Raising a 2-RDM bound without knowing the answer: 6 electrons in 7 orbitals of the molecule BC(=C)C

The molecule C₃H₇B (SMILES BC(=C)C, with its heavy atoms numbered from the left). Bond lengths in Å: C2–C3 1.34; C2–C4 1.51; C4–H10 1.09. We keep 6 electrons in 7 localized RHF/6-31G orbitals, and freeze the other 24. Filled in the mean field: 1 = σ(C2–C4), 2 = σ(C4–H10), 3 = π(C2–C3). Empty: 4 = p(B), 5 = π*(C2–C3), 6 = σ*(C4–H10), 7 = σ*(C2–C4).

H = Σ h_pq E_pq + ½ Σ (pq|rs)(E_pq E_rs − δ_qr E_ps), where E_pq = a_p†a_q + b_p†b_q, and a and b annihilate up and down electrons. Our bounds are for this finite model, defined by these rounded integrals, with h_pq = h_qp, (pq|rs) = (qp|rs) = (rs|pq) and all others zero. Repulsion integrals under 12 were replaced by their mean field. All energies are in millihartree.
h11 = −2907, h22 = −2557, h33 = −1957, h44 = −1208, h55 = −1730, h66 = −1700, h77 = −1969, h12 = −145, h16 = −50, h17 = 28, h23 = 72, h25 = −4, h26 = −221, h27 = 87, h34 = 125, h35 = −285, h36 = 23, h45 = −27, h46 = −20, h56 = 29, h67 = 24
(11|11) = 689, (11|22) = 405, (11|33) = 362, (11|44) = 251, (11|55) = 396, (11|66) = 412, (11|77) = 636, (22|22) = 676, (22|33) = 219, (22|44) = 185, (22|55) = 230, (22|66) = 630, (22|77) = 414, (33|33) = 428, (33|44) = 266, (33|55) = 453, (33|66) = 219, (33|77) = 364, (44|44) = 466, (44|55) = 260, (44|66) = 182, (44|77) = 252, (55|55) = 506, (55|66) = 230, (55|77) = 403, (66|66) = 633, (66|77) = 423, (77|77) = 637
(12|12) = 18, (13|13) = 16, (15|15) = 21, (16|16) = 18, (17|17) = 154, (26|26) = 157, (27|27) = 20, (34|34) = 29, (35|35) = 133, (37|37) = 12, (45|45) = 13, (57|57) = 21, (67|67) = 21
(11|12) = 15, (11|23) = −16, (11|26) = 94, (11|27) = −30, (11|34) = −38, (11|35) = 108, (11|45) = −35, (11|56) = 13, (22|12) = 24, (22|16) = 25, (22|17) = −91, (22|25) = 36, (22|35) = 44, (22|36) = −18, (22|67) = −13, (33|17) = 75, (33|25) = −16, (33|26) = 25, (33|27) = −14, (33|34) = −48, (33|36) = 13, (44|17) = 39, (44|34) = 50, (44|35) = 44, (44|45) = −13, (55|17) = 91, (55|25) = −18, (55|26) = 29, (55|27) = −16, (55|34) = −60, (55|36) = 15, (66|12) = 16, (66|16) = 18, (66|17) = −97, (66|25) = 33, (66|26) = −14, (66|35) = 42, (66|36) = −19, (77|17) = 13, (77|23) = −13, (77|26) = 100, (77|27) = −23, (77|34) = −39, (77|35) = 109, (77|45) = −36, (77|56) = 16
(12|16) = 16, (12|27) = −16, (12|67) = −16, (13|15) = 18, (13|37) = 12, (13|57) = 17, (15|37) = 15, (15|57) = 20, (16|27) = −14, (16|67) = −18, (17|25) = −15, (17|26) = −40, (17|34) = −14, (17|35) = 40, (17|45) = −15, (26|56) = 14, (27|67) = 17, (35|45) = −38, (37|57) = 15

We want a good lower bound on the energy E of the lowest singlet, and will compare with a trial state only at the end. The variational 2-RDM (two-electron reduced density matrix) lower bound, or bootstrap, is a semidefinite program. Its unknowns are the one- and two-body moments (expectation values), and it minimizes ⟨H⟩ under conditions that the true state meets. The moments that it finds, the minimizer, need not be those of any state. They can be taken real, and averaged over spin rotations. We start with the sum rules ⟨N⟩ = 6, ⟨E_pq N⟩ = 6⟨E_pq⟩ and ⟨S²⟩ = 0, and with ⟨O†O⟩ ≥ 0 for every O that removes two electrons (the P condition), adds two (Q) or moves one (G). At each step we try further conditions, going on to larger ones, up to a limit, if none gains much. We shortlist them by their results, and from that list keep the cheapest that gains at least nine tenths as much as the best.

For orbital 1, say, α1 = a1†a1, β1 = b1†b1, α1′ = 1 − α1, n1 = E11, m1 = 2 − n1, S1 is its spin, and z1, s1 and d1 project on zero, single and double occupation. Numbers are computed in floating point unless they are called proved. Proved bounds are rounded outwards. Unproved energies and gains can be off by 1 in their last digit, as we round them so that they add up. Working uses the printed numbers, an expectation value given without working uses the unrounded moments, and a 0 may be a small number rounded.

Step 1. P, Q and G give −9236.637. We show a few of the moments, rounded, in units of 10⁻⁴.
moment | meaning | minimizer
m3 | holes in π(C2–C3) | 847
n5 | electrons in π*(C2–C3) | 796
m2 | holes in σ(C4–H10) | 199
m3n5 | holes in π(C2–C3) times electrons in π*(C2–C3) | 1573
m2n6 | holes in σ(C4–H10) times electrons in σ*(C4–H10) | 376
m1n7 | holes in σ(C2–C4) times electrons in σ*(C2–C4) | 361
S4·S5 | spin correlation of p(B) and π*(C2–C3) | −20
S1·S7 | spin correlation of σ(C2–C4) and σ*(C2–C4) | −16
S1·S3 | spin correlation of σ(C2–C4) and π(C2–C3) | −14
E53² | a pair from π(C2–C3) to π*(C2–C3) | −3764
E62² | a pair from σ(C4–H10) to σ*(C4–H10) | −1874
E71² | a pair from σ(C2–C4) to σ*(C2–C4) | −1712

Erdahl's T1 condition is ⟨O†O + OO†⟩ ≥ 0 for any sum O of products of three annihilators. The three-body terms cancel. T2 is like T1, but for products of a creator followed by two annihilators. The negative eigenvalues of the whole T1 matrix, over spin orbitals, add up to −779 in those units, with most weight on products of the orbitals 137 (10%), 135 (8%), 267 (6%) and 357 (6%). Those of T2 add up to −4357, led by 5†35 (4%), 5†17 (3%), 7†17 (3%) and 3†25 (3%).

To find the numbered tests, we scan thousands of simple inequalities at the minimizer, and pick a few that it breaks, favouring short ones with a large estimated gain.

(1) The spin of σ(C2–C4) can couple to σ*(C4–H10) only while that holds one electron, and S1·S6 is −¾ in a singlet and ¼ in a triplet. So S1·S6 ≤ ¼ s6.
⟨¼ s6 − S1·S6⟩ = ¼(11) − 10 = −7.25, which is impossible.

(2) The spin of σ*(C4–H10) can't pair fully with σ(C4–H10), π(C2–C3) and σ*(C2–C4) at once. They have spin j ≤ 3/2, and its product with a spin ½ is at least −(j + 1)/2. So S6·(S2 + S3 + S7) ≥ −(5/4) s6.
⟨(5/4) s6 + S2·S6 + S3·S6 + S6·S7⟩ = (5/4)(11) + (−4) + (−8) + (−8) = −6.25, which is impossible.

T2′ extends T2 by letting each of its two squares add its own single annihilators, on any of the same orbitals, to O. Braces limit O to some orbitals. Three sets in braces give the orbitals for each of O's three factors. We can ask that a few orbitals have a positive reduced density matrix, with only the electron numbers and spins that the other orbitals can complete. Its higher moments are new unknowns, shared with any other condition on those orbitals.
A condition's cost is its number of Lagrange multipliers: one for an equation or inequality, and r(r + 1)/2 for each spin block with r rows, which makes 3724 for P, Q and G. Its least eigenvalue is that of its matrix at the current minimizer, in the moments' units, with a row for each distinct product of operators. Its gain is the rise in the bound when we add it and solve again. A density matrix has a row for each allowed state. Higher moments are chosen to make the least eigenvalue as large as possible, even where kept conditions share them.
To search for good orbitals for a type of condition, we estimate the gains of many choices, solve with up to three of the most promising, and list the best. Other candidates may just take the orbitals of a numbered test. In all we solve with 16 conditions, and list 7.
condition | cost | least eigenvalue | gain
(2) alone | 1 | – | 0.008
T2 on {1,6} | 39 | −7.9 | 0.017
(1) for every choice of orbitals | 42 | – | 0.039
T2′ on {6}†{1}{5,6} | 58 | −9.5 | 0.023
density matrix of {1,6,7} | 105 | −0.94 | 0.136
T2 on {1,7}†{1,7}{3,5} | 172 | −33 | 0.767
T1 on {1,3}{1,5,7}{3,5,7} | 181 | −23 | 0.847
We keep T2 on {1,7}†{1,7}{3,5}, and the bound rises to −9235.870.

Step 2. The unit is now 10⁻⁵. From here on we mostly pick moments that have changed a lot, or that a test below depends on.
moment | meaning | last minimizer | minimizer
d6 | σ*(C4–H10) doubly occupied | 914 | 927
d7 | σ*(C2–C4) doubly occupied | 863 | 718
S5·S7 | spin correlation of π*(C2–C3) and σ*(C2–C4) | −72 | −158
E31² | a pair from σ(C2–C4) to π(C2–C3) | 738 | 1279
E73² | a pair from π(C2–C3) to σ*(C2–C4) | 1758 | −2360

The negative eigenvalues of T1 add up to −7318, led by 126 (8%), 127 (7%), 357 (5%) and 356 (5%). Those of T2 add up to −38708, led by 3†25 (3%), 5†35 (3%), 1†35 (3%) and 5†17 (3%).

(3) This tests the amplitude for moving a pair from σ(C2–C4) to π(C2–C3) with the T1 operators u = a1b1a7 and v = a3b3a7, writing (u,v) for ⟨u†v + vu†⟩.
(u,u) = ⟨α1β1α7 + α1′β1′α7′⟩ = ⟨α7 + α1′β1′ − α1′α7 − β1′α7⟩ = 915 + 785 − 899 − 792 = 9
(v,v) = ⟨α3β3α7 + α3′β3′α7′⟩ = ⟨α7 + α3′β3′ − α3′α7 − β3′α7⟩ = 915 + 3979 − 236 − 262 = 4396
(u,v) = ⟨a3†b3†b1a1⟩ = 639
For O = 8u − v, (O,O) = 64(9) + 4396 − 16(639) = −5252, which is impossible.

(4) X = m1 − n7, or 2 less the electrons in σ(C2–C4) and σ*(C2–C4), takes integer values, so X² ≥ X.
⟨X⟩ = ⟨m1 − n7⟩ = 1999 − 1831 = 168
⟨X²⟩ = ⟨m1 + n7 + 2 z1 + 2 d7 − 2 m1n7⟩ = 1999 + 1831 + 2(785) + 2(718) − 2(3382) = 72
⟨½X(X − 1)⟩ = ½(72) − ½(168) = −48, which is impossible.

(5) W = S6·S7 − 3 S1·S6 vanishes unless σ*(C4–H10) has an unpaired electron. If only orbital 7 has one too, W ≥ −¾, and if only 1 has, W ≥ −¾. If both have, W is −½ in the quartet and ½ ± ½√13 in the doublets. So, rounding down, W ≥ −(11/8) s6.
⟨(11/8) s6 + S6·S7 − 3 S1·S6⟩ = (11/8)(93) + (−63) − 3(90) ≈ −205, which is impossible.

We solve with 19 conditions, and list 12.
condition | cost | least eigenvalue | gain
(4) alone | 1 | – | 0.034
T1 on {7}{1,3}{1,3} | 11 | −82 | 0.153
(4) for every choice of orbitals | 21 | – | 0.034
T2 on {1,2} | 39 | −36 | 0.019
density matrix of {1,6,7} | 105 | −9.2 | 0.206
density matrix of {1,5,7} | 105 | −9.2 | 0.269
T1 on {1,3}{1,5,7}{3,5,7} | 181 | −115 | 0.250
(3) for every choice of orbitals | 210 | – | 0.153
(5) for every choice of orbitals | 210 | – | 0.019
T1 on {1,2,6,7} | 220 | −134 | 0.611
T2′ on {6,7}†{1,2}{6,7} | 336 | −195 | 0.373
T1 on {6,7}{1,2,3}{1,2,3,6} | 423 | −166 | 0.812
The last addition has raised the gain of the density matrix of {1,6,7} from 0.136 to 0.206. We keep T1 on {6,7}{1,2,3}{1,2,3,6}, and the bound rises to −9235.058.

Step 3. The unit is now 10⁻⁴.
moment | meaning | last minimizer | minimizer
m1 | holes in σ(C2–C4) | 200 | 190
n6n7 | electrons in σ*(C4–H10) times electrons in σ*(C2–C4) | 77 | 52
S1·S6 | spin correlation of σ(C2–C4) and σ*(C4–H10) | 9 | 3
E21 | an electron from σ(C2–C4) to σ(C4–H10) | 33 | 41
E73² | a pair from π(C2–C3) to σ*(C2–C4) | −236 | −106

The negative eigenvalues of T1 add up to −549, led by 135 (8%), 126 (6%), 256 (5%) and 356 (5%). Those of T2 add up to −2935, led by 5†35 (4%), 3†25 (4%), 3†35 (3%) and 7†35 (2%).

(6) This tests the amplitude for moving a pair from π(C2–C3) to π*(C2–C3) with the T1 operators u = a1a7b7, v = a1a5b5, w = a1a6b6 and x = a1a3b3.
(u,u) = ⟨α1α7β7 + α1′α7′β7′⟩ = ⟨α1′ − α1′α7 − α1′β7 + α7β7⟩ = 95 − 86 − 76 + 68 = 1
(v,v) = ⟨α1α5β5 + α1′α5′β5′⟩ = ⟨α1′ − α1′α5 − α1′β5 + α5β5⟩ = 95 − 19 − 22 + 366 = 420
(w,w) = ⟨α1α6β6 + α1′α6′β6′⟩ = ⟨α1′ − α1′α6 − α1′β6 + α6β6⟩ = 95 − 13 − 15 + 89 = 156
(x,x) = ⟨α1α3β3 + α1′α3′β3′⟩ = ⟨1 − α1′ − α3′ − β3′ + α1′α3′ + α1′β3′ + α3′β3′⟩ = 10000 − 95 − 415 − 415 + 18 + 28 + 401 = 9522
(u,v) = ⟨a7†b7†b5a5⟩ = 27
(u,w) = ⟨a7†b7†b6a6⟩ = 20
(u,x) = ⟨a7†b7†b3a3⟩ = −53
(v,w) = ⟨a6†b6†b5a5⟩ = 3
(v,x) = ⟨a5†b5†b3a3⟩ = −1852
(w,x) = ⟨a6†b6†b3a3⟩ = −18
For O = 20u − 5v − 3w − x, (O,O) = 400(1) + 25(420) + 9(156) + 9522 − 200(27) − 120(20) − 40(−53) + 30(3) + 10(−1852) + 6(−18) = −2392, which is impossible.

Doublet or quartet limits O to that spin.
We solve with 26 conditions, and list 11.
condition | cost | least eigenvalue | gain
(6) alone | 1 | – | 0.064
density matrix of {2,5,6} | 105 | −1.8 | 0.116
T1 on {1,2,6,7} | 220 | −3.4 | 0.094
T2 on {1,4,5} | 423 | −4.4 | 0.026
T2′ on {2,5,6} | 606 | −8.5 | 0.053
T2 on {1,6,7}†{1,2}{2,6,7} | 681 | −2.9 | 0.073
T1 on {1,2}{3,5,6}{1,2,5,7} | 686 | −13 | 0.100
T2′ on {1,2,3,5,6,7}†{1,2}{1,2} | 687 | −2.7 | 0.075
T1 on {1,2,5,6,7} | 875 | −14 | 0.428
density matrix of {1,2,6,7} | 902 | −0.22 | 0.390
quartet T2 on {1,2,3,5,6,7}†{1,5,6,7}{2,5,6,7} | 1830 | −14 | 0.674
The last addition has cut the gain of T1 on {1,2,6,7} from 0.611 to 0.094. We keep quartet T2 on {1,2,3,5,6,7}†{1,5,6,7}{2,5,6,7}, and the bound rises to −9234.384.

Step 4. The unit is now 10⁻⁵.
moment | meaning | last minimizer | minimizer
m3n4 | holes in π(C2–C3) times electrons in p(B) | 1240 | 1291
m3n5 | holes in π(C2–C3) times electrons in π*(C2–C3) | 15290 | 15355
S1·S4 | spin correlation of σ(C2–C4) and p(B) | 50 | −4
S5·S6 | spin correlation of π*(C2–C3) and σ*(C4–H10) | 32 | −1
E54 | an electron from p(B) to π*(C2–C3) | 1638 | 1707

The negative eigenvalues of T1 add up to −3556, led by 357 (9%), 345 (7%), 356 (7%) and 126 (6%). Those of T2 add up to −19902, led by 5†35 (5%), 3†35 (4%), 1†35 (3%) and 7†35 (3%).

(7) X = n4 + n5 − m3, the electrons in π(C2–C3), p(B) and π*(C2–C3) less 2, takes integer values, so X² ≥ X.
⟨X⟩ = ⟨n4 + n5 − m3⟩ = 721 + 7787 − 8303 = 205
⟨X²⟩ = ⟨m3 + n4 + n5 + 2 z3 + 2 d4 + 2 d5 − 2 m3n4 − 2 m3n5 + 2 n4n5⟩ = 8303 + 721 + 7787 + 2(4037) + 2(144) + 2(3666) − 2(1291) − 2(15355) + 2(474) = 161
⟨½X(X − 1)⟩ = ½(161) − ½(205) = −22, which is impossible.

A triangle inequality says that the probabilities of an occupation pattern on three spin orbitals and of its opposite have a nonnegative sum.
We solve with 15 conditions, and list 9.
condition | cost | least eigenvalue | gain
(7) for every choice of orbitals | 35 | – | 0.006
density matrix of {3,4,5} | 105 | −3.3 | 0.071
T2 on {3,4,5} | 423 | −22 | 0.012
all triangle inequalities | 728 | 14 | 0.000
T2 on {3,4,5}†{1,7}{3,4,5} | 837 | −71 | 0.110
T1 on {1,2,5,6,7} | 875 | −23 | 0.099
density matrix of {1,3,5,7} | 902 | −2.8 | 0.242
T2 on {1,3,4,5,7}†{3,5,7}{1,3,4,5} | 6085 | −133 | 0.287
all of T1 | 6958 | −158 | 0.738
We keep all of T1, and the bound rises to −9233.646.

Step 5. The unit is now 10⁻⁴.
moment | meaning | last minimizer | minimizer
n4 | electrons in p(B) | 72 | 57
m1m3 | holes in σ(C2–C4) times holes in π(C2–C3) | 94 | 61
m2m3 | holes in σ(C4–H10) times holes in π(C2–C3) | 209 | 170
E62² | a pair from σ(C4–H10) to σ*(C4–H10) | −1829 | −1832
E53E54 | electrons from π(C2–C3) to π*(C2–C3) and from p(B) to π*(C2–C3) | 31 | 38

The negative eigenvalues of T2 add up to −464, led by 5†35 (9%), 3†35 (5%), 5†55 (4%) and 6†26 (4%).

We solve with 10 conditions, and list 7.
condition | cost | least eigenvalue | gain
density matrix of {3,4,5,6} | 902 | −0.54 | 0.069
T2 on {2,3,4,5} | 2380 | −19 | 0.019
T2 on {2,3,4,5,6,7}†{1,5,7}{3,4,5,7} | 8745 | −2.2 | 0.038
T2 on {1,2,5,6,7} | 9150 | −8.3 | 0.065
quartet T2 | 10878 | −3.5 | 0.148
T2 on {1,2,3,4,5,7} | 27531 | −31 | 0.211
all of T2 | 69874 | −37 | 0.659
We keep all of T2, and the bound rises to −9232.987.

We stop here, as the conditions have grown too costly.

How much is still missing? The bound has risen by 3.650, while the sum of T2's negative eigenvalues, in units of 10⁻⁴, has gone from −4357 to 0. But that sum can't see what T2 itself misses, so a small one doesn't mean a small gap. To know, we need an upper bound.
A configuration lists the number of electrons in each orbital. The upper bound comes from a trial state, here the lowest singlet eigenvector, at −9232.935. Its main configurations, with their weights rounded down, are 2220000 94.2%, 2200200 3.4%, 2020020 0.79%, 0220002 0.60%, 2201100 0.23%, 1210101 0.19%. So the gap was 3.702 and is now 0.052, with 99% of it closed.

These five additions cost 79257. Leaving out each addition in turn would lose 0.000, 0.000, 0.000, 0.000 and 0.659. So all of T1, for one, could now be dropped. For comparison, P, Q and G would leave 0.758 with all of T1 at a cost of 6958, or 0.052 with all of T2′ at a cost of 74781.

For the conditions that we kept, the Lagrange multipliers write H as a constant plus terms with nonnegative expectation values (a sum-of-squares certificate, too long to print). Rounding them and the trial state, checking in exact arithmetic and rounding the result outwards proves −9232.987 ≤ E ≤ −9232.935.
Evaluating the certificate in the trial state shows where the remaining gap is, rounded so as to add up: 0.002 in P, 0.001 in Q, 0.020 in G and 0.029 in all of T2. The other conditions have under 0.001 each.